Density-matrix conditions for the anion of [5]radialene in the Pariser–Parr–Pople model

The neutral parent is C₁₀H₁₀, with the SMILES C=C1C(=C)C(=C)C(=C)C1=C. Its 10 carbons, numbered in that order, have one π orbital each, and the 10 bonds are 1–2–3–4, 5–6, 7–8, 9–10, 2–9, 3–5, 5–7 and 7–9. The Hamiltonian is H = −Σ tᵢⱼhᵢⱼ + U Σ nᵢ↑nᵢ↓ + Σ Vᵢⱼ(nᵢ − 1)(nⱼ − 1), where hᵢⱼ = Σσ (c†ᵢσ cⱼσ + h.c.) hops along a bond. The hopping tᵢⱼ is 2.2 eV on 2–3, 2–9, 3–5, 5–7 and 7–9, and 2.6 eV on the other bonds, with U = 8 eV. The geometry is idealized as flat, with bonds of 1.4 Å, regular rings and radial bonds from the rings. The last sum has each pair of atoms once. At r Å apart, Vᵢⱼ is the screened form U/(2√(1 + 0.6117r²)) rounded to 0.01 eV, which at the shortest distances gives 2.70 eV at 1.40 Å, 1.97 eV at 2.265 Å and 1.82 eV at 2.495 Å.

We bound E₀, the lowest energy of this finite lattice model with 11 π electrons and any spin, by minimizing ⟨H⟩ under conditions that every two-electron density matrix obeys. The dual solutions are verified in interval arithmetic.

Bounds are rounded outwards (lower ones down, upper ones up). Gaps, gains and their percentages come from the printed numbers.

The Hückel levels are −5.606, −3.367 (twice), −1.371 (twice), 1.206, 2.008 (twice) and 4.931 (twice) eV, so 11 free electrons leave an open shell, with one in the orbital at 1.206 eV. The best determinant found gives E₀ ≤ −10.405 eV and a Lanczos vector of spin 1/2 over 52,920 determinants gives E₀ ≤ −12.534 eV, a correlation energy of 2.129 eV.

Averaged over spin rotations and the 10 permutations of the atoms that preserve H, the one- and two-electron density matrices have 306 distinct entries, which fix ⟨H⟩ and are tied by ⟨Σnᵢ⟩ = 11 and ⟨c†c(Σnᵢ − 11)⟩ = 0. Condition D asks for ⟨A†A⟩ ≥ 0 for every combination A of products cc, which gives blocks of 55 singlet and 45 triplet pairs. Alone, it lets all 55 electron pairs take the ground state of two electrons with the one-body terms divided by 10, after the products of charges are expanded. That energy is at least −2.6899 eV for a singlet and −2.6235 eV for a triplet, so E₀ ≥ 81.1 + 55×(−2.6899) = −66.8445 eV. This puts 7.08 electrons in one orbital.

Q does the same for c†c†, and G for c†c less a constant, with 100 charge and 100 spin operators. T1 and T2 ask for ⟨A†A + AA†⟩ ≥ 0 with A made of ccc or of c†cc, in which three-electron terms cancel; T2 has 1000 spin-½ and 450 spin-3/2 operators. Symmetry splits the blocks further.

conditions | largest block | seconds | E₀ ≥ | gap/correlation energy
DQ | 31 | 0.7 | −15.350 | 132%
DG | 52 | 1.9 | −13.875 | 63%
DQG | 52 | 2.2 | −13.252 | 34%
DQG + T1 | 166 | 11 | −12.856 | 15%
DQG + T2 terms within a bond | 52 | 2.3 | −13.252 | 34%
DQG + T2 terms on any two atoms | 144 | 4.1 | −13.174 | 30%
DQG + T1 + T2 | 504 | 220 | −12.715 | 8.5%
DQG at Sᶻ = ½, without the spin average | 103 | 21 | −13.073 | 25%

The optima found violate the missing conditions by these lowest eigenvalues, for A with a unit vector of coefficients over distinct products of spin orbitals.

optimum | Q (singlet, triplet) | G (charge, spin) | T1 (spin ½, 3/2) | T2 (spin ½, 3/2)
D | −3.5, −3.5 | −16, −32 | −4.4, −4.4 | −32, −32
DQ | imposed | −0.98, −0.18 | −0.20, −0.14 | −0.96, −0.31
DG | −0.046, −0.031 | imposed | −0.055, −0.037 | −0.070, −0.051
DQG | imposed | imposed | −0.056, −0.013 | −0.067, −0.040
DQG + T1 | imposed | imposed | imposed | −0.012, −0.0067

A most violated T2 operator at the DQG optimum has 0.1%, 42.1% and 57.8% of its weight on one, two and three atoms. Of the 0.537 eV that T1 and T2 gain together, T1 alone brings 74% and T2 within bonds 0%. Taking one block out of DQG lowers its unrounded bound (in eV) by 1.779 for G's charge block, 0.456 for G's spin block, 0.372 for Q's singlets, 0.232 for D's singlets and 0.050 for Q's triplets, and by under 0.001 for D's triplets. Some of the uncertified optimal moments compare with the symmetry-averaged trial state's as follows.

moment | DQ | DQG | all five | trial state
⟨n₁⟩ | 1.122 | 1.133 | 1.139 | 1.140
⟨n₂⟩ | 1.078 | 1.067 | 1.062 | 1.060
⟨n₁↑n₁↓⟩ | 0.163 | 0.200 | 0.217 | 0.224
⟨n₂↑n₂↓⟩ | 0.157 | 0.203 | 0.213 | 0.218
⟨h₁₂⟩ | 1.227 | 1.395 | 1.435 | 1.467
⟨h₂₃⟩ | 0.715 | 0.751 | 0.729 | 0.709
⟨S₁·S₂⟩ | −0.418 | −0.350 | −0.342 | −0.346
⟨S₂·S₃⟩ | −0.162 | −0.099 | −0.081 | −0.070
natural occupation 5 | 1.726 | 1.841 | 1.864 | 1.886
natural occupation 6 | 0.988 | 0.999 | 1.006 | 1.016
natural occupation 7 | 0.323 | 0.203 | 0.171 | 0.137

As the electron number N varies, the first three rungs give these lower bounds.

N | best determinant | trial spin | E₀ ≤ | DQ | DG | DQG | last gap/correlation energy
8 | −18.587 | 1 | −19.872 | −22.373 | −20.599 | −20.427 | 43%
9 | −18.429 | 1/2 | −20.388 | −23.269 | −21.498 | −21.208 | 42%
10 | −16.767 | 0 | −19.302 | −21.846 | −19.636 | −19.563 | 10%
11 | −10.405 | 1/2 | −12.534 | −15.350 | −13.875 | −13.252 | 34%
12 | −2.153 | 0 | −3.834 | −6.378 | −5.426 | −4.346 | 30%